Spin-3/2 Ising model on the stretched triangular lattice, with J₁, J₂, J₃, h and D

The infinite stretched triangular lattice consists of the integer points (x, y) with x + y even, with metric R² = x² + 5y². Each site has a doubled spin S = ±1 or ±3, and H = Σ J SᵢSⱼ + Σ D Sᵢ² − Σ h Sᵢ, counting each pair once, with couplings labelled by symmetry class.

class | R² | example | pairs per site
1 | 4 | (0,0) to (2,0) | 1
2 | 6 | (0,0) to (1,1) | 2
3 | 14 | (0,0) to (3,1) | 2

Bound the ground-state energy per site, E₀, for (J₁, J₂, J₃, h, D) = (10, −6, 5, 15, −2), (4, −1, 4, 40, 6), (20, 2, 1, 138, 9) and (6, 2, 2, 47, 6).

With spatial averages M = ⟨S⟩, Q = ⟨S²⟩ and C = ⟨SᵢSⱼ⟩, the energy per site is E = J₁C₁ + 2J₂C₂ + 2J₃C₃ − hM + DQ. An inequality that holds in every state of a small cluster can be averaged over all the cluster's symmetry images. That makes it a linear constraint on these moments in any configuration, periodic or not. Below, a, b, c, … are the values on a cluster's sites, in order, and brackets give the classes of their pairs. Each step adds a constraint that the last optimum violates, and minimizes E again. The steps were picked from a wider search, with the final certificate known.

For (10, −6, 5, 15, −2), E = −15M − 2Q + 10C₁ − 12C₂ + 10C₃. Term by term, E ≥ −351 at the moments (M, Q, C₁, C₂, C₃) = (3, 9, −9, 9, −9).
On the pair a (0,0), b (3,1) [in class 3], ⟨(a+b−1)²⟩ = 1 − 4M + 2Q + 2C₃ ≥ 1, as the sum is odd, so L₁ = −2M + Q + C₃ ≥ 0. It was −6 at the last optimum; now linear programming gives E ≥ −306 at (0, 9, −9, 9, −9).
On the triangle a (0,0), b (2,0), c (1,1) [ab in class 1; ac, bc in 2], (a+b−c)² ≥ 1 gives L₂ = −1 + 3Q + 2C₁ − 4C₂ ≥ 0. It was −28; now E ≥ −222 at (0, 9, −9, 2, −9).
On (−2,0), (0,0), (1,1) [ab in 1; bc in 2; ac in 3], (3a+b+2c−1)² ≥ 1 gives L₃ = −6M + 7Q + 3C₁ + 2C₂ + 6C₃ ≥ 0. It was −14; now E ≥ −631/3 at (7/3, 9, −9, 2, −13/3).
On the sites of L₁, −3a − 3b + ab ≥ −9 in all 4² states, so L₄ = 9 − 6M + C₃ ≥ 0. It was −28/3; now E ≥ −208 at (0, 9, −11/2, 15/4, −9).
On the sites of L₃, (3a+b+3c)² ≥ 1 gives L₅ = −1 + 19Q + 6C₁ + 6C₂ + 18C₃ ≥ 0. It was −5/2; now E ≥ −5591/27 at (5/81, 9, −161/27, 95/27, −233/27).
On the sites of L₂, ab − ac − bc ≥ −9 in all 4³ states, so L₆ = 9 + C₁ − 2C₂ ≥ 0. It was −4; now E ≥ −4805/27 at (11/81, 9, −149/27, 47/27, −221/27).
On the sites of L₃, ab + ac + bc ≥ −9 in all 4³ states, so L₇ = 9 + C₁ + C₂ + C₃ ≥ 0. It was −80/27; now E ≥ −174 at (0, 9, −3, 3, −9).
The certificate is E + 174 = (5/2)L₄ + (22/3)L₆ + (8/3)L₇ + 2(9 − Q) + (29/6)(9 + C₃), in which no term is negative. From above, a search of periodic cells suggests S = −3 where x ≡ 0, 1, 2 mod 6; otherwise S = +3 (6-site cell). Per cell SᵢSⱼ sums to −18 over 6, 36 over 12 and −108 over 12 pairs, which matches the optimum, so E₀ = −174.
Relative to the ordering energy (a uniformly random configuration’s energy minus this one’s), −10 + 174 = 164, the gap went 108%, 80%, 29%, 22%, 21%, 20%, 2.4%, 0, and dropping one constraint reopens it to 0.61% (L₄), 18% (L₆) or 2.4% (L₇). For general couplings the multipliers are h/6 on L₄, (J₁ − 2J₂)/3 on L₆, (2J₁ + 2J₂)/3 on L₇, −D on (9 − Q) and (12J₃ − 4J₁ − 4J₂ − h)/6 on (9 + C₃). Varying h alone, the proof holds for 0 ≤ h ≤ 44. Above 44 the structure is beaten by S = −3 where x ≡ 0, 1 mod 5; otherwise S = +3 (5-site cell), with moments (3/5, 9, −27/5, 9/5, −27/5).

For (4, −1, 4, 40, 6), E = −40M + 6Q + 4C₁ − 2C₂ + 8C₃. With L₁ to L₇, E ≥ −1082/15 at (41/15, 1, −9, −4, 37/5).
On (0,0), (a−2)² ≥ 1 gives L₈ = 3 − 4M + Q ≥ 0. It was −104/15; now E ≥ −519/8 at (29/16, 17/4, −9, −25/16, 15/8).
On (0,0), (2,0) [in class 1], (a+b−3)² ≥ 1 gives L₉ = 4 − 6M + Q + C₁ ≥ 0. It was −93/8; now E ≥ −484/9 at (7/9, 19/3, −17/3, 5/3, −13/3).
On the sites of L₉, −3a − 3b + ab ≥ −9 in all 4² states, so L₁₀ = 9 − 6M + C₁ ≥ 0. It was −4/3; now E ≥ −262/5 at (7/10, 31/5, −24/5, 2, −24/5).
On the parallelogram a (0,0), b (2,0), c (−1,1), d (1,1), add these lines, whose means follow the arrows:
  −6(b + c) → −12M
  a² + b² + c² + d² → 4Q
  2(ab + cd) → 4C₁
  −2(ac + bd) − 4ad → −8C₂
  2bc → 2C₃
Over 4⁴ states the least sum is −26, so L₁₁ = 13 − 6M + 2Q + 2C₁ − 4C₂ + C₃ ≥ 0. It was −6/5; now E ≥ −568/11 at (8/11, 67/11, −51/11, 19/11, −51/11).
On a (−2,0), b (0,0), c (2,0), d (−1,1), e (1,1), add:
  −4b − 12(a + c) − 15(d + e) → −58M
  3(a² + c² + d² + e²) → 12Q
  3de + 2(ab + bc) → 7C₁
  6(ae + cd) → 12C₃
Over 4⁵ states the least sum is −39, so L₁₂ = 39 − 58M + 12Q + 7C₁ + 12C₃ ≥ 0. It was −200/11; now E ≥ −311/7 at (1/2, 7, −22/7, 41/14, −6).
On the sites of L₁₂, add:
  −4b − 12(a + c + d + e) → −52M
  3(a² + c² + d² + e²) → 12Q
  6de + 2(ab + bc) → 10C₁
  −4(bd + be) → −8C₂
  6(ae + cd) → 12C₃
Over 4⁵ states the least sum is −66, so L₁₃ = 33 − 26M + 6Q + 5C₁ − 4C₂ + 6C₃ ≥ 0. It was −10/7; now E ≥ −44 at (2/3, 19/3, −7/3, 3, −5).
The certificate is E + 44 = (1/5)L₁ + (11/5)L₄ + (1/5)L₁₁ + (3/10)L₁₂ + (3/10)L₁₃. Take S = −3 where x ≡ 0 mod 6; S = −1 for 1, 5; otherwise S = +3 (6-site cell). Per cell SᵢSⱼ sums to −14 over 6, 36 over 12 and −60 over 12 pairs, which matches the optimum, so E₀ = −44.
Relative to the ordering energy, 30 + 44 = 74, the gap went 38%, 28%, 13%, 11%, 10%, 0.58%, 0, and dropping one constraint reopens it to 0.60% (L₁), 32% (L₄), 0.25% (L₁₁), 5.4% (L₁₂) or 0.58% (L₁₃). As C₃ = −5 + (4/5)L₁ + (3/10)L₄ − (7/10)L₁₁ − (3/10)L₁₂ + (7/10)L₁₃, any configuration within ε of E₀ has −5 − (7/2)ε ≤ C₃ ≤ −5 + 4ε.

For (20, 2, 1, 138, 9), E = −138M + 9Q + 20C₁ + 4C₂ + 2C₃. With L₁ to L₁₃, E ≥ −201 at (2, 5, 3, −9, 3).
On the parallelogram a (0,0), b (2,0), c (−1,1), d (1,1) [ab, cd in 1; ac, ad, bd in 2; bc in 3], ⟨(a+b+c+d−5)²⟩ = 25 − 40M + 4Q + 4C₁ + 6C₂ + 2C₃ ≥ 1, so L₁₄ = 12 − 20M + 2Q + 2C₁ + 3C₂ + C₃ ≥ 0. It was −36; now E ≥ −153 at (2, 5, 3, 3, 3).
On the sites of L₁₄, ⟨(a+b+c+d−7)²⟩ = 49 − 56M + 4Q + 4C₁ + 6C₂ + 2C₃ ≥ 1, so L₁₅ = 24 − 28M + 2Q + 2C₁ + 3C₂ + C₃ ≥ 0. It was −4; now E ≥ −454/3 at (3/2, 5, 0, 8/3, 0).
On a cluster of 5 sites, optimized weights (not listed), checked on all 4⁵ states, give L₁₆ = 55 − 70M + 6Q + 7C₁ + 6C₂ + 4C₃ ≥ 0. It was −4; now E ≥ −150 at (3/2, 5, 0, 2, 2).
The certificate is E + 150 = (17/3)L₉ + (32/3)L₁₀ + (1/4)L₁₄ + (5/12)L₁₅ + (1/3)L₁₆. Take S = −1 at (0,0); S = +1 at (1,1); otherwise S = +3, with periods (4,0), (2,2) (4-site cell). Per cell SᵢSⱼ sums to 0 over 4, 16 over 8 and 16 over 8 pairs, which matches the optimum, so E₀ = −150.
Relative to the ordering energy, 45 + 150 = 195, the gap went 26%, 1.5%, 0.68%, 0, and dropping one constraint reopens it to 5.6% (L₉), 22% (L₁₀), 1.3% (L₁₄), 0.85% (L₁₅) or 0.68% (L₁₆). The simpler choice of S = +3 where x − y ≡ 0 mod 4; otherwise S = −1 (2-site cell) has moments (1, 5, −3, 1, 1), so the certificate's nonzero terms are L₁₅ = 4 and L₁₆ = 4, and it lies (5/12)·4 + (1/3)·4 = 3 above the lower bound.

For (6, 2, 2, 47, 6), E = −47M + 6Q + 6C₁ + 4C₂ + 4C₃. With L₁ to L₁₆, E ≥ −4217/118 at (51/118, 313/59, −378/59, 31/59, −161/59).
On a (−2,0), b (0,0), c (2,0), d (4,0), e (1,1), add:
  −8(a + b + c + d + e) → −40M
  a² + b² + c² + d² + e² → 5Q
  2(ab + bc + cd) → 6C₁
  2(ae + de) → 4C₃
Over 4⁵ states the least sum is −33, so L₁₇ = 33 − 40M + 5Q + 6C₁ + 4C₃ ≥ 0. It was −420/59; now E ≥ −2677/83 at (51/83, 241/83, −231/83, 89/166, −259/166).
On a cluster of 5 sites, optimized weights (not listed), checked on all 4⁵ states, give L₁₈ = 75 − 140M + 19Q + 18C₁ + 16C₂ + 12C₃ ≥ 0. It was −1336/83; now E ≥ −1755/59 at (81/59, 171/59, 79/59, 147/59, −9/59).
On the parallelogram a (−2,0), b (0,0), c (1,1), d (3,1) [ab, cd in 1; bc in 2; ac, bd in 3; ad in a further class 7, with R² = 30], ⟨(a+b+c+d−5)²⟩ = 25 − 40M + 4Q + 4C₁ + 2C₂ + 4C₃ + 2C₇ ≥ 1, so 12 − 20M + 2Q + 2C₁ + C₂ + 2C₃ + C₇ ≥ 0. On a (−2,0), b (0,0), c (2,0), d (−1,1), e (1,1) [ab, bc, de in 1; ad, bd, be, ce in 2; ae, cd in 3; ac in a further class 4, with R² = 16], ⟨(a+b+c+d+e−6)²⟩ = 36 − 60M + 5Q + 6C₁ + 8C₂ + 4C₃ + 2C₄ ≥ 1, so 35 − 60M + 5Q + 6C₁ + 8C₂ + 4C₃ + 2C₄ ≥ 0. On a (−2,0), b (0,0), c (2,0), d (1,1), e (3,1) [ab, bc, de in 1; bd, cd, ce in 2; ad, be in 3; ac in 4; ae in 7], ⟨(b+c+d+2e−a−5)²⟩ = 25 − 40M + 8Q + 4C₁ + 8C₂ + 2C₃ − 2C₄ − 4C₇ ≥ 1, so 12 − 20M + 4Q + 2C₁ + 4C₂ + C₃ − C₄ − 2C₇ ≥ 0. Adding these three with weights 4, 1 and 2 cancels C₄ and C₇ and leaves L₁₉ = 107 − 180M + 21Q + 18C₁ + 20C₂ + 14C₃ ≥ 0. It was −440/59; now E ≥ −265/9 at (11/9, 41/9, −11/9, 17/9, 1/9).
The certificate is E + 265/9 = (4/57)L₉ + (8/57)L₁₄ + (11/36)L₁₇ + (113/684)L₁₈ + (8/171)L₁₉. Take S = +1 where x ≡ 0, 2 mod 9; S = −1 for 1, 5, 6; otherwise S = +3 (9-site cell). Per cell SᵢSⱼ sums to −11 over 9, 34 over 18 and 2 over 18 pairs, which matches the optimum, so E₀ = −265/9.
Relative to the ordering energy, 30 + 265/9 = 535/9, the gap went 11%, 4.7%, 0.51%, 0, and dropping one constraint reopens it to 0.075% (L₉), 2.5% (L₁₇), 4.6% (L₁₈) or 0.51% (L₁₉). Dropping just L₁₄ costs nothing. The simpler choice of S = −1 where x ≡ 0 mod 5; S = +3 for 2, 3; otherwise S = +1 (5-site cell) has moments (7/5, 21/5, 1/5, 13/5, 1/5), so the certificate's nonzero terms are L₁₄ = 4/5, L₁₈ = 32/5 and L₁₉ = 8/5, and it lies (8/57)·(4/5) + (113/684)·(32/5) + (8/171)·(8/5) = 56/45 above the lower bound.

The searches whose results were kept took 2 s.